Ground-state bootstrap of an anharmonic well in a magnetic field

A spinless particle of unit mass and charge moves in ℝ², with ħ = 1, in a uniform field B = 0.5 across the plane. H = ½(p − A)² + V, with A = ½B(−y, x) and
  V = 0.25(x² − 1)² + 0.5y² + 0.5x²y².
Bound the ground energy E₀ on both sides.

Bounds, including those on trial energies, are rounded outwards (lower ones down, upper ones up). Widths, growth factors and percentages come from the printed numbers, and keep two significant digits.

Expanded,
  H = 0.5p_x² + 0.5p_y² − 0.25xp_y + 0.25yp_x + 0.25x⁴ + 0.5x²y² − 0.46875x² + 0.53125y² + 0.25.
Means are averaged over the symmetries (x, y) → (−x, −y); y → −y with complex conjugation. The equations of motion are
  i[H, x] = p_x + 0.25y
  i[H, y] = p_y − 0.25x
  i[H, p_x] = 0.25p_y − x³ − xy² + 0.9375x
  i[H, p_y] = −0.25p_x − x²y − 1.0625y
and stationarity gives
  O = xy: ⟨xp_y⟩ + ⟨yp_x⟩ − 0.25⟨x²⟩ + 0.25⟨y²⟩ = 0
  O = xp_x: (16⟨p_x²⟩ + 4⟨xp_y⟩ + 4⟨yp_x⟩ − 16⟨x⁴⟩ − 16⟨x²y²⟩ + 15⟨x²⟩)/16 = 0
  O = yp_y: (16⟨p_y²⟩ − 4⟨xp_y⟩ − 4⟨yp_x⟩ − 16⟨x²y²⟩ − 17⟨y²⟩)/16 = 0
No operator lowers the ground energy, so ⟨O†[H, O]⟩ ≥ 0:
  O = x − iy: −⟨xp_y⟩ + ⟨yp_x⟩ + 0.25⟨x²⟩ + 0.25⟨y²⟩ + 1 ≥ 0
  O = p_x + ip_y: (−4⟨p_x²⟩ − 4⟨p_y²⟩ + 16⟨x³p_y⟩ − 16⟨x²yp_x⟩ + 16⟨xy²p_y⟩ − 15⟨xp_y⟩ − 17⟨yp_x⟩ + 32⟨x²⟩ + 8⟨y²⟩ + 1)/16 ≥ 0
  O = p_x − ip_y: (4⟨p_x²⟩ + 4⟨p_y²⟩ − 16⟨x³p_y⟩ + 16⟨x²yp_x⟩ − 16⟨xy²p_y⟩ + 15⟨xp_y⟩ + 17⟨yp_x⟩ + 32⟨x²⟩ + 8⟨y²⟩ + 1)/16 ≥ 0
  O = p_x − ix: (−32⟨p_x²⟩ + 8⟨xp_y⟩ − 8⟨yp_x⟩ − 32⟨x⁴⟩ − 32⟨x²y²⟩ + 78⟨x²⟩ + 16⟨y²⟩ + 1)/32 ≥ 0
  O = p_y − iy: (−32⟨p_y²⟩ + 8⟨xp_y⟩ − 8⟨yp_x⟩ − 32⟨x²y²⟩ + 16⟨x²⟩ − 34⟨y²⟩ + 33)/32 ≥ 0
Products of x and p are Weyl-ordered.

The lowest Landau level and V ≥ 0 give E₀ ≥ 0.25. With mixed moments, H equals 0.58 + 0.5x²y² + Σ v†Gv, where the positive pivots of G's Gaussian elimination show that it is a sum of squares:
  v = (x², 1), G = [0.25, −0.284375; −0.284375, 0.37], pivots ≈ 0.25, 0.047
    v†Gv = 0.25x⁴ − 0.56875x² + 0.37
  v = (p_y, ip_x, iy, x), G = [0.5, −0.2, −0.5, −0.125; −0.2, 0.5, 0.125, 0.2; −0.5, 0.125, 0.53125, 0.1; −0.125, 0.2, 0.1, 0.1], pivots ≈ 0.50, 0.42, 0.018, 0.015
    v†Gv = 0.5p_x² + 0.5p_y² − 0.25xp_y + 0.25yp_x + 0.1x² + 0.53125y² − 0.7
So E₀ ≥ 0.58.

By themselves, squares O†O with O above weight 2 add nothing, since their leading terms can't cancel. They count in the rows that impose both ⟨O†O⟩ ≥ 0 and ⟨O†[H, O]⟩ ≥ 0. The weights are 1 for x and y and 2 for each momentum. The table has the least and greatest ⟨H⟩ that the constraints allow, for all O up to a weight, from exactly checked semidefinite duals. The width between them is relative to E₀ − min V ≈ 1.05.

constraints | free moments | lower | upper | width | seconds
squares only | 9 | 0.656 | none | — | 0.06
both, weight 2 | 7 | 0.656 | 1.489 | 0.79 | 0.1
both, weight 3 | 15 | 1.0492 | 1.107 | 0.055 | 0.2
both, weight 4 | 24 | 1.054021 | 1.05480 | 7.4×10⁻⁴ | 0.3
both, weight 5 | 39 | 1.05405491 | 1.0540575 | 2.5×10⁻⁶ | 1
both, weight 6 | 55 | 1.05405502 | 1.05405504 | 1.9×10⁻⁸ | 5

A trial state with 46 oscillator states a mode gives E₀ ≤ 1.05405503. With constraints left out at weight 4, each bound's distance from the opposite end of the best interval, [1.05405502, 1.05405503], grows by the factor in brackets:

restriction | lower | upper
momenta appear in no product | 1.0441 (×290) | 1.304 (×340)
no product of two momenta | 1.05379 (×7.8) | 1.0555 (×1.9)
no O above weight 2 mixes variables | 1.043 (×320) | 1.095 (×55)
⟨O†[H, O]⟩ ≥ 0 only to weight 3, stationarity kept | 1.0492 (×140) | 1.107 (×71)
⟨O†O⟩ only to weight 3 | 1.0522 (×55) | 1.073 (×25)

With ⟨H⟩ at most the trial state's energy, the constraints bound other means, beside uncertified values.

mean of | certified at weight 4 | an optimum with squares only
L = xp_y − yp_x | [0.00768, 0.00780] | 0.073
x² + y² | [0.96125, 0.96194] | 1.63
x² − y² | [0.16164, 0.16259] | 0.69
(x² + y²)² | [1.6965, 1.6978] | not fixed

The trial states (x + iy)ᵐ exp(−(x² + y²)/4v) have energies
  m = 0: 0.25/v + 0.25 + 0.0625v + 1.25v² ≤ 1.087 at v = 0.46
  m = 1: 0.5/v + 0.125v + 3.75v² ≤ 1.900 at v = 0.4
At B = 0, weight 4 and a trial state put the ground energy in [1.024636, 1.024671], so the diamagnetic shift is in [0.0293840, 0.0294191]. Keeping the zero-field state adds B²⟨x² + y²⟩/8 ≈ 0.03062, which is 4.1% above the shift's upper bound. In other fields, at weight 4:

B | E₀ | ⟨xp_y − yp_x⟩
0.25 | [1.0320, 1.0331] | [0.0036, 0.0041]
0.75 | [1.08991, 1.09051] | [0.0119, 0.0127]
1 | [1.13869, 1.13914] | [0.0171, 0.0179]